Power iteration with two-sided bounds for hard-core bosons on an open chain of four sites

The bonds ⟨ij⟩ are 1–2, 2–3, 3–4. N bosons, at most one to a site, have H = Σ [V nᵢnⱼ − t(bᵢ†bⱼ + bⱼ†bᵢ)]. Enclose the lowest eigenvalue E₀ for
  (a) N = 2; t = 1; V = −4
  (b) N = 2; t = 3; V = −1
  (c) N = 2; t = 1; V = 4

Bounds are rounded outwards (lower ones down, upper ones up). Percentages come from the rounded numbers as printed.

(a) No off-diagonal element is positive, so by Perron–Frobenius some ground state is nonnegative and has every symmetry. Up to the site permutation (1 4)(2 3), the amplitudes (with their weights) are ψ₁ on 1100 (2), ψ₂ on 1010 (2), ψ₃ on 1001 (1), ψ₄ on 0110 (1). The weight w counts the configurations that share an amplitude. H is symmetric for the squared norm Σ wψ², and ⟨H⟩ = Σ wψ(Hψ)/Σ wψ². On the amplitudes, H acts as
  (Hψ)₁ = −4ψ₁ − ψ₂
  (Hψ)₂ = −ψ₁ − ψ₃ − ψ₄
  (Hψ)₃ = −2ψ₂
  (Hψ)₄ = −2ψ₂ − 4ψ₄

For any positive ψ, E₀ lies between the least and the greatest ratio Hψ/ψ (Collatz–Wielandt), taken entry by entry. A well-chosen constant minus H amplifies the ground state. Apply −H repeatedly, removing common factors. Each row gives valid bounds, rounded outwards, with the first entry that sets each, and the best are kept:
ψ | Hψ | least ratio | greatest ratio
(1, 1, 1, 1) | (−5, −3, −2, −6) | −6.0000 (ψ₄) | −2.0000 (ψ₃)
(5, 3, 2, 6) | (−23, −13, −6, −30) | −5.0000 (ψ₄) | −3.0000 (ψ₃)
(23, 13, 6, 30) | (−105, −59, −26, −146) | −4.8667 (ψ₄) | −4.3333 (ψ₃)
(105, 59, 26, 146) | (−479, −277, −118, −702) | −4.8083 (ψ₄) | −4.5384 (ψ₃)
(479, 277, 118, 702) | (−2193, −1299, −554, −3362) | −4.7892 (ψ₄) | −4.5782 (ψ₁)
The last ψ has ⟨H⟩ = −5246036/1119068 ≤ −4.6878.

Hence −4.7892 ≤ E₀ ≤ −4.6878, a gap of 15% of the trial energy's depth below the best unsymmetrized configuration (at −4). Numerically (uncertified) E₀ ≈ −4.7016, so the lower bound has 86% of the slack.

(b) Now
  (Hψ)₁ = −ψ₁ − 3ψ₂
  (Hψ)₂ = −3ψ₁ − 3ψ₃ − 3ψ₄
  (Hψ)₃ = −6ψ₂
  (Hψ)₄ = −6ψ₂ − ψ₄

Apply 3 − H repeatedly:
ψ | Hψ | least ratio | greatest ratio
(1, 1, 1, 1) | (−4, −9, −6, −7) | −9.0000 (ψ₂) | −4.0000 (ψ₁)
(7, 12, 9, 10) | (−43, −78, −72, −82) | −8.2000 (ψ₄) | −6.1428 (ψ₁)
(64, 114, 99, 112) | (−406, −825, −684, −796) | −7.2369 (ψ₂) | −6.3437 (ψ₁)
The last ψ has ⟨H⟩ = (−51968 − 188100 − 67716 − 89152)/(8192 + 25992 + 9801 + 12544) ≤ −7.0218.

Hence −7.2369 ≤ E₀ ≤ −7.0218, a gap of 3.6% of the trial energy's depth below the best unsymmetrized configuration (at −1). Numerically E₀ ≈ −7.0338, so the lower bound has 94% of the slack.

(c) Now
  (Hψ)₁ = 4ψ₁ − ψ₂
  (Hψ)₂ = −ψ₁ − ψ₃ − ψ₄
  (Hψ)₃ = −2ψ₂
  (Hψ)₄ = −2ψ₂ + 4ψ₄

Apply 4 − H repeatedly:
ψ | Hψ | least ratio | greatest ratio
(1, 1, 1, 1) | (3, −3, −2, 2) | −3.0000 (ψ₂) | 3.0000 (ψ₁)
(1, 7, 6, 2) | (−3, −9, −14, −6) | −3.0000 (ψ₁) | −1.2857 (ψ₂)
(7, 37, 38, 14) | (−9, −59, −74, −18) | −1.9474 (ψ₃) | −1.2857 (ψ₁)
(37, 207, 226, 74) | (−59, −337, −414, −118) | −1.8319 (ψ₃) | −1.5945 (ψ₁)
The last ψ has ⟨H⟩ = −246180/144988 ≤ −1.6979.

Hence −1.8319 ≤ E₀ ≤ −1.6979, a gap of 7.9% of the trial energy's depth below the best unsymmetrized configuration (at 0). Numerically E₀ ≈ −1.7016, so the lower bound has 97% of the slack.